Ground state of 7 particles with the Yukawa repulsion exp(−3r)/r in a 2D harmonic trap

7 identical classical particles move in 2 dimensions, each with the energy U = ρ²/2 at distance ρ from the centre. Each of the 21 pairs adds v = exp(−3r)/r, with r the straight-line distance. Enclose the lowest energy E₀ over all configurations.

Bounds, including the cost of any other n, are rounded outwards (lower ones down, upper ones up). Gaps come from the printed bounds.

The tangent in r² at r = 1.07 gives v ≥ 0.1171 − 0.069346r² (rounded outwards). As Σ_pairs r² ≤ 7 Σρ², each particle is left with U − 0.485422ρ² ≥ 0, and E₀ ≥ 2.459. A regular 7-gon at ρ = 0.81 has the distances 0.703, 1.267, 1.579. Unrounded, they give v = 0.1727, 0.01767, 0.005543, with U = 0.32805, so E₀ ≤ 3.668.

The best of 600 numerical descents (6 mirror lines), with its particles grouped by ρ, and with distances and energies from the unrounded positions:
particles | ρ | azimuths φ (°) | nearest r | ΣU | Σv within
1 | 0 | – | 0.846 | 0 | 0
6 | 0.846 | 0 60 120 180 240 300 | 0.846 | 2.14939 | 0.62080
Pairs between rows add 0.55942. The total, verified and rounded up, gives E₀ ≤ 3.32961.

Let K(x, x′) = Σ_m K_m(ρ, ρ′) cos m(φ − φ′). If each K_m is a positive semidefinite form in a few functions of ρ, then Σ_ij K, with i = j included, is a sum of squares. Subtracting it and sharing the one-body terms among the pairs gives E₀ ≥ 21 min [v − 2K(x, x′) + W(x) + W(x′)] with W = [U − K(x, x)]/6. With functions adapted to the trial configuration above, a semidefinite program picks K at sampled positions, and the minimum is then bounded rigorously on small cells, and far out by the growth of U. Its dual, the relaxed optimum, is a pair distribution that no configuration need have. The table gives its (uncertified) particle count and mean ρ in zones cut midway between the rows above. Gaps are relative to 7a|v′(a)| = 2.31, with a = 0.846 the median nearest distance.
functions for m = 0, 1, … | relaxed optimum | lower bound | gap | seconds
2 1 1 | 1.01 at 0.06, 5.99 at 0.74 | 2.743 | 25% | 5.5
3 2 1 1 | 0.02 at 0.18, 6.98 at 0.72 | 3.111 | 9.5% | 5.5
4 3 2 2 1 1 | 1 at ≈0, 6 at 0.85 | 3.32934 | 0.012% | 6.7

A harmonic costs nothing on a thin ring where its own sum vanishes. On the trial's largest row, the unrounded angles give Σ_ij cos m(φ − φ′) = 0 for m = 1 to 5. Most of the best kernel's gap of 0.00027 is lost in passing from sampled positions to whole cells.

The number n of particles with ρ < 0.4375 is 1 in the trial and 1 in the best kernel's relaxed optimum. Once n is fixed, pairs with two, one or no particles there can have separate minima. For n = 1 a new kernel gives 6 × 0.15877179 + 15 × 0.15845136 ≥ 3.32940. One more kernel is made for n = 0 and one for n = 2 to 7 together (20 s in all), and each n takes the best bound from any kernel, the earlier ones included:
n | E, at least
0 | 3.41237
1 | 3.32940
2 | 3.38767
3 | 3.45721
4 to 7 | 3.51083
Every ground state thus has n = 1, and any other n costs at least 0.058 more. In all, 3.32940 ≤ E₀ ≤ 3.32961, a gap of 0.0091% against the tangent's 38%.